Temple's inequality for a three-term power-law potential in two dimensions

(a) A particle in two dimensions has H = −∇² + V with V = r/5 − 4/r + 1/r² (ħ²/2m = 1). E₀ is its lowest energy. Enclose E₀ from the mean and variance of H in simple states, with a proved bound on the next level.
(b) A particle in two dimensions has H = −∇² + V with V = r/5 − 4/r + 3/r² (ħ²/2m = 1). E₀ is its lowest energy with angular momentum ℓ = 1. The rest is as in (a).
(c) A particle in two dimensions has H = −∇² + V with V = r/5 − 4/r + 5/r² (ħ²/2m = 1). E₀ is its lowest energy with angular momentum ℓ = 2. The rest is as in (a).

Bounds are rounded outwards (lower ones down, upper ones up), ρ is rounded down, and energy variances are rounded up. Gaps and percentages come from the rounded numbers as printed.

(a) The ground state has no node, so work among radial states. Here ∇²ψ = ψ″ + ψ′/r, with weight r.

Let E₁ be the next level in this sector. The Kratzer potential V₀ = 1/r² − 6/r has levels eₙ = −36/(2n + 3)². Since
  r(V − V₀ − 5/4) = r²/5 − 5r/4 + 2 = (1/5)(r − 25/8)² + 3/64 ≥ 0
min–max gives E₁ ≥ −36/25 + 5/4 = −19/100.

If E₁ ≥ ρ, then (H − E₀)(H − ρ) ≥ 0, so a state of mean energy η < ρ and variance σ² gives Temple's bounds η − σ²/(ρ − η) ≤ E₀ ≤ η. Take ρ = −1/5.

For ψ = φ = r e^(−7r/5), (H + 49/25)ψ = (r/5 + 1/(5r))φ. Averaging over the normalized φ², ⟨rⁿ⁺¹⟩/⟨rⁿ⟩ = 5(n + 4)/14, so ⟨1/r²⟩ = 98/75, ⟨1/r⟩ = 14/15, ⟨r⟩ = 10/7 and ⟨r²⟩ = 125/49. Then
  (ψ, (H + 49/25)ψ) = ⟨r/5 + 1/(5r)⟩ = 2/7 + 14/75 = 248/525
  ‖(H + 49/25)ψ‖² = ⟨r²/25 + 2/25 + 1/(25r²)⟩ = 5/49 + 2/25 + 98/1875 = 21527/91875
so η = −49/25 + 248/525 = −781/525 and σ² = 21527/91875 − (248/525)² < 0.0112. Thus E₀ ≥ −781/525 − 0.0112/(−1/5 + 781/525) > −1.49632.

For ψ = (1 + r/3)φ with φ = r e^(−5r/3), (H + 1)ψ = (r²/15 − 53r/135 − 1/3)φ. Averaging over the normalized φ², ⟨rⁿ⁺¹⟩/⟨rⁿ⟩ = 3(n + 4)/10, so ⟨r⟩ = 6/5, ⟨r²⟩ = 9/5, ⟨r³⟩ = 81/25 and ⟨r⁴⟩ = 1701/250. Then
  ‖ψ‖² = ⟨r²/9 + 2r/3 + 1⟩ = 1/5 + 4/5 + 1 = 2
  (ψ, (H + 1)ψ) = ⟨r³/45 − 26r²/405 − 68r/135 − 1/3⟩ = 9/125 − 26/225 − 136/225 − 1/3 = −368/375
  ‖(H + 1)ψ‖² = ⟨r⁴/225 − 106r³/2025 + 1999r²/18225 + 106r/405 + 1/9⟩ = 189/6250 − 106/625 + 1999/10125 + 212/675 + 1/9 = 244649/506250
so η = −1 + (−368/375)/2 = −559/375 and σ² = (244649/506250)/2 − (184/375)² < 0.000875. Thus E₀ ≥ −559/375 − 0.000875/(−1/5 + 559/375) > −1.49135.

So −1.49135 ≤ E₀ ≤ −1.49066, a gap of 0.029% of the zero-point energy (2.41). Numerically (uncertified) E₀ ≈ −1.490869. On the same scale the lower bounds −1.49632 and −1.49135 miss it by 0.23% and 0.020%, and the upper bounds −1.48761 and −1.49066 by 0.14% and 0.0087%. Weinstein's η − σ, which is first order in σ, gives only E₀ ≥ −1.52025 for the last state.

(b) Writing ψ = re^(iθ)f(r) makes f a radial function in 4 dimensions, with ∇²f = f″ + 3f′/r and weight r³.

The Kratzer potential V₀ = 3/r² − 15/(2r) has levels eₙ = −225/(4(2n + 5)²). Since
  r(V − V₀ − 5/3) = r²/5 − 5r/3 + 7/2 = (1/5)(r − 25/6)² + 1/36 ≥ 0
min–max gives E₁ ≥ −225/196 + 5/3 = 305/588.

Take ρ = 51/100.

For f = φ = r e^(−r), (H + 1)f = (r/5 + 1/r)φ. Averaging over the normalized φ², ⟨rⁿ⁺¹⟩/⟨rⁿ⟩ = (n + 6)/2, so ⟨1/r²⟩ = 1/5, ⟨1/r⟩ = 2/5, ⟨r⟩ = 3 and ⟨r²⟩ = 21/2. Then
  (f, (H + 1)f) = ⟨r/5 + 1/r⟩ = 3/5 + 2/5 = 1
  ‖(H + 1)f‖² = ⟨r²/25 + 2/5 + 1/r²⟩ = 21/50 + 2/5 + 1/5 = 51/50
so η = −1 + 1 = 0 and σ² = 51/50 − 1² = 1/50. Thus E₀ ≥ −(1/50)/(51/100) = −2/51 > −0.040.

So −0.040 ≤ E₀ ≤ 0.000, a gap of 3.9% of the height above the bottom of the well (1.03). Numerically (uncertified) E₀ ≈ −0.0154. On the same scale the lower bound misses it by 2.4%, and the upper by 1.5%. Weinstein's η − σ, which is first order in σ, gives only E₀ ≥ −0.142 for this state.

(c) Writing ψ = r²e^(2iθ)f(r) makes f a radial function in 6 dimensions, with ∇²f = f″ + 5f′/r and weight r⁵.

The Kratzer potential V₀ = 5/r² − 42/(5r) has levels eₙ = −1764/(25(2n + 7)²). Since
  r(V − V₀ − 15/8) = r²/5 − 15r/8 + 22/5 = (1/5)(r − 75/16)² + 7/1280 ≥ 0
min–max gives E₁ ≥ −196/225 + 15/8 = 1807/1800.

Take ρ = 1.

For f = φ = r e^(−r), (H + 1)f = (r/5 + 3/r)φ. Averaging over the normalized φ², ⟨rⁿ⁺¹⟩/⟨rⁿ⟩ = (n + 8)/2, so ⟨1/r²⟩ = 2/21, ⟨1/r⟩ = 2/7, ⟨r⟩ = 4 and ⟨r²⟩ = 18. Then
  (f, (H + 1)f) = ⟨r/5 + 3/r⟩ = 4/5 + 6/7 = 58/35
  ‖(H + 1)f‖² = ⟨r²/25 + 6/5 + 9/r²⟩ = 18/25 + 6/5 + 6/7 = 486/175
so η = −1 + 58/35 = 23/35 and σ² = 486/175 − (58/35)² = 38/1225. Thus E₀ ≥ 23/35 − (38/1225)/(1 − 23/35) = 17/30 > 0.566.

So 0.566 ≤ E₀ ≤ 0.658, a gap of 9.3% of the height above the bottom of the well (0.993). Numerically (uncertified) E₀ ≈ 0.6419. On the same scale the lower bound misses it by 7.6%, and the upper by 1.6%. Weinstein's η − σ, which is first order in σ, gives only E₀ ≥ 0.481 for this state.